CO₃²⁹⁺ as a trapezoid, lowest π state: a lower bound from the local energy, built term by term

An electron moves around these fixed nuclei, with positions (x, y, z) in bohr:
  1: charge 6 at (−0.61, 0.7, 0)
  2: charge 8 at (−0.61, −0.5, 0)
  3: charge 8 at (0.43, 1.3, 0)
  4: charge 8 at (0.43, −1.1, 0)
E is the lowest level that is odd in z. In atomic units, without the constant repulsion between the nuclei, H = −∇²/2 + V, where V is the sum over the nuclei of −(charge)/(distance from the nucleus). The lowest such state is χ = z times a positive function, as it has no nodes beyond those that its symmetry forces. Since ∇²χ = 0, ∇²(χf) = χΔf, where Δf = ∇²f + 2∇χ·∇f/χ.
A variational calculation with many Gaussians gives E ≈ −23.36 (computed). The task is to prove a lower bound without a basis set.

Terms that are alike share a coefficient, and are written as sums:
  Σ is over all the nuclei
  Σ_A is over nucleus 1
  Σ_B is over nucleus 2
  Σ_C is over nucleus 3
  Σ_D is over nucleus 4
  Σ_K is over the pair (1, 2), 1.2 apart
  Σ_L is over the pair (1, 3), 1.2 apart
  Σ_M is over the pair (2, 4), 1.2 apart
  Σ_N is over the pair (3, 4), 2.4 apart
Inside a sum, a is the electron's distance from the first nucleus and b from the second. So |∇a| = 1 and Δa = 4/a, and c = ∇a·∇b is the cosine of the angle between the directions to the two nuclei. Also r² = x² + y² + z².

The local energy of φ = χ exp(−S) is
  W = Hφ/φ = V + ΔS/2 − |∇S|²/2.
For any state ψ of this symmetry, integration by parts gives ⟨ψ|H − W|ψ⟩ = ∫|∇ψ − ψ∇φ/φ|²/2 ≥ 0, so E ≥ inf W (Barta's inequality). Here S must be finite inside the region. It may have cusps, but no kink across a surface, which would add a delta function to W. W is concave in the coefficients of S, so optimizing them is a convex problem with one constraint for each configuration, and only a few constraints are active. Adding a multiple of f to S changes W at the rate Δf/2 − ∇S·∇f. It can raise the best bound by at most its coefficient times the sum of these rates, weighted by the active constraints' Lagrange multipliers. Limits are for ε → 0⁺. Where W diverges, the constraint is that its leading coefficient is not negative, and the rates are those of that coefficient. The rates use the printed coefficients. Multipliers and optimized values are only computed. The multipliers add up to 1, apart from those where W diverges, and negligible ones are left out. “Proved” means that W ≥ the bound was verified for all configurations by interval arithmetic on boxes, with 1/r as a coordinate far away, and with each pole bounded through its coefficient. Proved bounds are rounded down, and the gaps and their percentages come from the bounds and E as printed.

Start with S = α Σ_A(a) + β Σ_B(a) + γ Σ_C(a) + δ Σ_D(a), a product of orbitals on all the nuclei. W's poles at the nuclei must not be negative, so α ≥ 3, β ≥ 4, γ ≥ 4 and δ ≥ 4. But far away all the ∇a are parallel, so |∇S|² tends to at least 225, and the best bound is only −225/2. S needs each cusp only near its own nucleus.

Each new term comes from a scan of simple ones, with additive constants sized from the variational calculation. Every candidate in turn is added, with all the coefficients roughly optimized, and one is picked by how close its bound comes to the computed E, with a penalty for a long formula. The other candidates shown are sampled afterwards, favouring those that gain, but leaving out any that beat it or nearly tie. Pairs of the candidates shown are tried too, though some may be skipped. A pair is kept only if it looks clearly better than those tried that include the term picked and have no tiny coefficient. The search also tries dropping a term that it added earlier, or changing any additive constant in it. These tries are reported only when they are adopted.

Round 1. About 400 candidates are tried for a term ηf, including these:
  f = ln(Σ(exp(−5a))), for which, with m for the sum, ∇m = Σ((−5 exp(−5a))∇a), Δm = Σ((25 − 20/a) exp(−5a)) and Δf = Δm/m − |∇m|²/m².
  f = Σ_L(ln(a + b)), Δf = Σ_L(4/(a(a + b)) + 4/(b(a + b)) − 2(1 + c)/(a + b)²).
  f = Σ_A(1/(0.1 + a²)), Δf = Σ_A(8a²/(0.1 + a²)³ − 10/(0.1 + a²)²).
  f = ln(Σ_A(exp(−2a)) + 2 Σ_B(exp(−2a)) + Σ_C(exp(−2a)) + Σ_D(exp(−2a))).
  f = ln(Σ(a)), for which, with m for the sum, ∇m = Σ((1)∇a), Δm = Σ(4/a) and Δf = Δm/m − |∇m|²/m².
With all the coefficients optimized again:
  f | best η | bound
  ln(Σ(exp(−5a))) | −0.69 | −26.5
  Σ_L(ln(a + b)) | 11 | −94.5
  Σ_A(1/(0.1 + a²)) | no gain (meaning under about 1% of what is left to gain)
  ln(Σ_A(exp(−2a)) + 2 Σ_B(exp(−2a)) + Σ_C(exp(−2a)) + Σ_D(exp(−2a))) | −2.3 | −24.0
  ln(Σ(a)) | 18 | −81.2
Keep ln(Σ_A(exp(−2a)) + 2 Σ_B(exp(−2a)) + Σ_C(exp(−2a)) + Σ_D(exp(−2a))), so that S = α Σ_A(a) + β Σ_B(a) + γ Σ_C(a) + δ Σ_D(a) + η ln(Σ_A(exp(−2a)) + 2 Σ_B(exp(−2a)) + Σ_C(exp(−2a)) + Σ_D(exp(−2a))).
With η = −2.3, δ = 0.24, γ = 0.4, β = 0.1 and α = −0.008, E ≥ −24 is proved, which leaves a gap of 0.64 to the computed E.
At the optimum, the active constraints are:
  (1) (−0.18, −0.3, 0.41), 0.63 from nucleus 2: multiplier 0.64
  (2) (−0.96, −0.57, 0), 0.36 from nucleus 2: multiplier 0.34
  (3) (0.4, −1.26, 0), 0.16 from nucleus 4: multiplier 0.02

Round 2. About 390 candidates are tried for a term ζf, including these:
  f = Σ_B(1/(0.3 + a²)), Δf = Σ_B(8a²/(0.3 + a²)³ − 10/(0.3 + a²)²).
  f = Σ_M((a − b)²), Δf = Σ_M(20 − 8a/b − 8b/a − 4c).
  f = Σ_B(ln(0.2 + a)), Δf = Σ_B(4/(a(0.2 + a)) − 1/(0.2 + a)²).
  f = Σ_B(ln(2 + a)), Δf = Σ_B(4/(a(2 + a)) − 1/(2 + a)²).
  f = Σ_B(1/(0.1 + a²)), Δf = Σ_B(8a²/(0.1 + a²)³ − 10/(0.1 + a²)²).
  f = √(1 + r²), Δf = 5/√(1 + r²) − r²/((1 + r²)√(1 + r²)).
The rates are left out, because not all their weighted sums are reliable.
With all the coefficients optimized again:
  f | best ζ | bound
  Σ_B(1/(0.3 + a²)) | 0.13 | −23.84
  Σ_M((a − b)²) | −0.073 | −23.94
  Σ_B(ln(0.2 + a)) | −0.095 | −23.90
  Σ_B(ln(2 + a)) | −3.9 | −23.79
  Σ_B(1/(0.1 + a²)) | 0.013 | −23.88
  √(1 + r²) | 1.2 | −23.81
Keep Σ_B(ln(2 + a)), so that S = α Σ_A(a) + β Σ_B(a) + γ Σ_C(a) + δ Σ_D(a) + η ln(Σ_A(exp(−2a)) + 2 Σ_B(exp(−2a)) + Σ_C(exp(−2a)) + Σ_D(exp(−2a))) + ζ Σ_B(ln(2 + a)).
With ζ = −4, η = −2.47, δ = 0.1, γ = 0.59, β = 1.52 and α = −0.27, E ≥ −23.8 is proved, which leaves a gap of 0.44.
At the optimum, the active constraints are:
  (1) (−0.2, −0.39, 0.47), 0.63 from nucleus 2: multiplier 0.67
  (2) (−0.92, −0.29, 0), 0.37 from nucleus 2: multiplier 0.16
  (3) (0.4, −1.5, 0), 0.40 from nucleus 4: multiplier 0.08
  (4) (−0.8, −0.54, 0), 0.19 from nucleus 2: multiplier 0.07
  (5) (0.4, 2.3, 0), 1.0 from nucleus 3: multiplier 0.02

Round 3. About 390 candidates are tried for a term κf, including these:
  f = ln(2 Σ_A(exp(−4a)) + Σ_B(exp(−4a)) + Σ_C(exp(−4a)) + Σ_D(exp(−4a))).
  f = ln(1.5 Σ_A(exp(−3a)) + Σ_B(exp(−3a)) + Σ_C(exp(−3a)) + Σ_D(exp(−3a))).
  f = ln(Σ_A(exp(−2a)) + 0.03 Σ_B(exp(−2a)) + Σ_C(exp(−2a)) + Σ_D(exp(−2a))).
  f = z²/(0.3 + r²)², Δf = 6/(0.3 + r²)² − 36z²/(0.3 + r²)³ + 24r²z²/(0.3 + r²)⁴.
  f = z²/(1 + r²)², Δf = 6/(1 + r²)² − 36z²/(1 + r²)³ + 24r²z²/(1 + r²)⁴.
  f = ln(Σ_A(exp(−5a)) + Σ_B(exp(−5a)) + Σ_C(exp(−5a)) + 5 Σ_D(exp(−5a))).
  f = Σ_A(1/(0.3 + a²)), Δf = Σ_A(8a²/(0.3 + a²)³ − 10/(0.3 + a²)²).
With all the coefficients optimized again:
  f | rates at (1), (2), (3), (4), (5) | weighted sum | best κ | bound
  ln(2 Σ_A(exp(−4a)) + Σ_B(exp(−4a)) + Σ_C(exp(−4a)) + Σ_D(exp(−4a))) | 3.3, −2.6, 1.4, −21, 16 | 0.76 | 0.19 | −23.70
  ln(1.5 Σ_A(exp(−3a)) + Σ_B(exp(−3a)) + Σ_C(exp(−3a)) + Σ_D(exp(−3a))) | 2.1, −1.9, 1.3, −14, 12 | 0.47 | 0.37 | −23.69
  ln(Σ_A(exp(−2a)) + 0.03 Σ_B(exp(−2a)) + Σ_C(exp(−2a)) + Σ_D(exp(−2a))) | 0.088, −0.63, 0.79, 2.2, 8.1 | 0.34 | 0.15 | −23.76
  z²/(0.3 + r²)² | −4.2, 2.0, 0.41, 2.0, 0.091 | −2.3 | −0.0030 | −23.78
  z²/(1 + r²)² | −0.83, 0.80, 0.26, 0.80, 0.072 | −0.35 | −0.029 | −23.78
  ln(Σ_A(exp(−5a)) + Σ_B(exp(−5a)) + Σ_C(exp(−5a)) + 5 Σ_D(exp(−5a))) | 4.8, −4.3, 1.4, −27, 20 | 1.2 | 0.030 | −23.76
  Σ_A(1/(0.3 + a²)) | 0.59, −1.3, 0.62, 0.91, 1.2 | 0.32 | 0.077 | −23.77
Keep ln(1.5 Σ_A(exp(−3a)) + Σ_B(exp(−3a)) + Σ_C(exp(−3a)) + Σ_D(exp(−3a))), so that S = α Σ_A(a) + β Σ_B(a) + γ Σ_C(a) + δ Σ_D(a) + η ln(Σ_A(exp(−2a)) + 2 Σ_B(exp(−2a)) + Σ_C(exp(−2a)) + Σ_D(exp(−2a))) + ζ Σ_B(ln(2 + a)) + κ ln(1.5 Σ_A(exp(−3a)) + Σ_B(exp(−3a)) + Σ_C(exp(−3a)) + Σ_D(exp(−3a))).
With κ = 0.4, ζ = −3.9, η = −3.3, δ = 0.14, γ = 0.45, β = 1.08 and α = −0.194, E ≥ −23.7 is proved, which leaves a gap of 0.34.
At the optimum, the active constraints are:
  (1) (−0.3, −0.3, 0.51), 0.63 from nucleus 2: multiplier 0.6491
  (2) (0.19, −1.48, 0), 0.45 from nucleus 4: multiplier 0.19
  (3) (−0.5, 0.16, 0.34), 0.65 from nucleus 1: multiplier 0.09
  (4) (−0.77, −0.52, 0), 0.16 from nucleus 2: multiplier 0.07
  (5) (0.6/ε, 0.8/ε, 0.1/ε), far away: multiplier 0.0009

Round 4. About 380 candidates are tried for a term νf, including these:
  f = y²/(1 + r²)², Δf = 2/(1 + r²)² − 36y²/(1 + r²)³ + 24r²y²/(1 + r²)⁴.
  f = ln(Σ_A(exp(−2a)) + Σ_B(exp(−2a)) + Σ_C(exp(−2a)) + 0.03 Σ_D(exp(−2a))).
  f = Σ_N(ln(a² + b²)), Δf = Σ_N(20/(a² + b²) − 4a²/(a² + b²)² − 4b²/(a² + b²)² − 8abc/(a² + b²)²).
  f = Σ_K(a/(a + b)), Δf = Σ_K(4/(a(a + b)) − 2(3 + c)/(a + b)² − 4a/(b(a + b)²) + 4a(1 + c)/(a + b)³).
  f = Σ_C(√(1 + a²)), Δf = Σ_C(5/√(1 + a²) − a²/((1 + a²)√(1 + a²))).
  f = ln(Σ_A(exp(−8a)) + Σ_B(exp(−8a)) + 0.03 Σ_C(exp(−8a)) + Σ_D(exp(−8a))).
With all the coefficients optimized again:
  f | rates at (1), (2), (3), (4), (5) | weighted sum | best ν | bound
  y²/(1 + r²)² | 0.42, −0.10, 0.21, 0.19, 0 | 0.29 | 0.33 | −23.63
  ln(Σ_A(exp(−2a)) + Σ_B(exp(−2a)) + Σ_C(exp(−2a)) + 0.03 Σ_D(exp(−2a))) | 1.1, 3.4, −2.2, −13, 14 | 0.26 | 0.20 | −23.66
  Σ_N(ln(a² + b²)) | 1.2, −3.0, 0.94, −2.6, 0 | 0.11 | 0.11 | −23.68
  Σ_K(a/(a + b)) | 0.40, −0.012, 0.93, −4.3, 0 | 0.040 | no gain
  Σ_C(√(1 + a²)) | 1.1, −3.8, 1.5, −2.1, −6.9 | −0.026 | no gain
  ln(Σ_A(exp(−8a)) + Σ_B(exp(−8a)) + 0.03 Σ_C(exp(−8a)) + Σ_D(exp(−8a))) | 5.3, 1.0, 2.2, −61, 55 | −0.39 | no gain
Keep y²/(1 + r²)², so that S = α Σ_A(a) + β Σ_B(a) + γ Σ_C(a) + δ Σ_D(a) + η ln(Σ_A(exp(−2a)) + 2 Σ_B(exp(−2a)) + Σ_C(exp(−2a)) + Σ_D(exp(−2a))) + ζ Σ_B(ln(2 + a)) + κ ln(1.5 Σ_A(exp(−3a)) + Σ_B(exp(−3a)) + Σ_C(exp(−3a)) + Σ_D(exp(−3a))) + νy²/(1 + r²)².
With ν = 0.3, κ = 0.3, ζ = −3.4, η = −2.94, δ = 0.26, γ = 0.36, β = 1.223 and α = −0.12, E ≥ −23.64 is proved, which leaves a gap of 0.28.

So far, S = −0.12 Σ_A(a) + 1.223 Σ_B(a) + 0.36 Σ_C(a) + 0.26 Σ_D(a) − 2.94 ln(Σ_A(exp(−2a)) + 2 Σ_B(exp(−2a)) + Σ_C(exp(−2a)) + Σ_D(exp(−2a))) − 3.4 Σ_B(ln(2 + a)) + 0.3 ln(1.5 Σ_A(exp(−3a)) + Σ_B(exp(−3a)) + Σ_C(exp(−3a)) + Σ_D(exp(−3a))) + 0.3y²/(1 + r²)²
gives E ≥ −23.64. The gap is 1.2% of the binding energy, −E.

The search went further. Those steps are left out, as each gained little or was not proved, but they did lead to a better bound. The best one proved is E ≥ −23.59, which leaves a gap of 0.23, and comes from
  S = 0.05 Σ_A(a) + 1.17 Σ_B(a) + 0.23 Σ_C(a) + 0.2 Σ_D(a) − 2.95 ln(Σ_A(exp(−2a)) + 2 Σ_B(exp(−2a)) + Σ_C(exp(−2a)) + Σ_D(exp(−2a))) − 3.7 Σ_B(ln(2 + a)) + 0.31 ln(1.5 Σ_A(exp(−3a)) + Σ_B(exp(−3a)) + Σ_C(exp(−3a)) + Σ_D(exp(−3a))) + 0.3y²/(1 + r²)² + 0.26x²/(1 + r²)² + 0.2 Σ_M(ln(1 + ab)).